Saturation field of competing exchange on the hexagonal pyrochlore lattice, J = (1, −2)

Spins 1/2 sit on the infinite hexagonal pyrochlore lattice (corner-sharing tetrahedra on the sites of hexagonal diamond). Its 3D cell has eight sites (A1 to A6, B1, B2), and A2(1,1,0) is A2 shifted by (1,1,0) cells. Each cell's 24 bonds form two symmetry classes:
class 1, J₁ = 1: A1–A2, A1–A2(1,1,0), A1–A3, A1–A3(1,0,0), A2–A3, A2–A3(0,−1,0), A4–A5, A4–A5(0,1,0), A4–A6, A4–A6(1,1,0), A5–A6, A5–A6(1,0,0) (making sheets)
class 2, J₂ = −2: A1–B1(1,0,0), A1–B2, A2–B1(0,−1,0), A2–B2, A3–B1, A3–B2, A4–B1, A4–B2(0,1,1), A5–B1, A5–B2(0,0,1), A6–B1, A6–B2(−1,0,1) (making a connected net)
H = Σ J Sᵢ·Sⱼ − h Σ Sᶻᵢ counts each bond once, with ħ = 1. Bound h*, the least h at which the fully polarized state is a ground state.

Bounds are rounded outwards (lower ones down, upper ones up), and a tiny safety margin can shift even round values. Gaps come from the printed bounds.

Let p₁, p₂ average the singlet projector Π = 1/4 − S·S by class, and n average ν = 1/2 − Sᶻ. A cell's energy exceeds the polarized state's by −12p₁ + 24p₂ + 8hn. Since 0 ≤ Πᵢⱼ ≤ νᵢ + νⱼ, and the antiferromagnetic couplings sum to 4 at A1 and 0 at B1, h* ≤ 4.

Give a magnon, or one flipped spin, the amplitudes u = −1, 1, 0, 0, 0, 0, 0, 0 on A1, A2, A3, A4, A5, A6, B1, B2 in every cell. A bond's Π is then (Δu)²/2, and by class Σ(Δu)² is 4 × 1² + 2 × 2² = 12 and 4 × 1² = 4. So h* ≥ (12 − 2 × 4)/(2 × 2) = 1.

A search for compact bound states of two, three or four magnons found none that beats one magnon.

Spread the coefficients of −12p₁ + 24p₂ + 8hn over a cluster to make an operator W, perhaps with added terms whose weights cancel over equivalent places. If W ≥ 0, then summing its symmetry copies shows that no state lies below the polarized one, so h* ≤ h. Here is one of 12 clusters tried with tuned weights, the best trade-off of bound and simplicity in its size range:
I, a tetrahedron: A1, A2, A3, B2
The table has the best h at which a search by Newton's method certified each, to 0.001, with the number of free weights in brackets.
cluster | sites | equal weights | tuned weights | added pair terms | added three-site terms | gap relative to 1.000 | seconds
I | 4 | 1.001 | none free | none free | none free | 0.10% | <0.1

At h = 1.01, number the sites of I from 1 to 4 and share out these weights evenly:
Π, class 1, total −12: −12 over 1–2, 1–3, 2–3
Π, class 2, total 24: 24 over 1–4, 2–4, 3–4
ν, A sites, total 6.06: 6.06 over 1, 2, 3
ν, B sites, total 2.02: 2.02 over 4
With 1 to 4 flipped spins, W's lowest levels are 0.020, 2.0, 4.1, 8.1. Interval Cholesky factorization proves W ≥ 0.019 outside the polarized state, where it vanishes, so h* ≤ 1.01. The table's 1.001 comes from a separate certificate at that h, with equal weights.

The best upper bound is the table's entry for I with equal weights, whose certificate isn't printed. So 1.000 ≤ h* ≤ 1.001. The two sides are only 0.001 apart.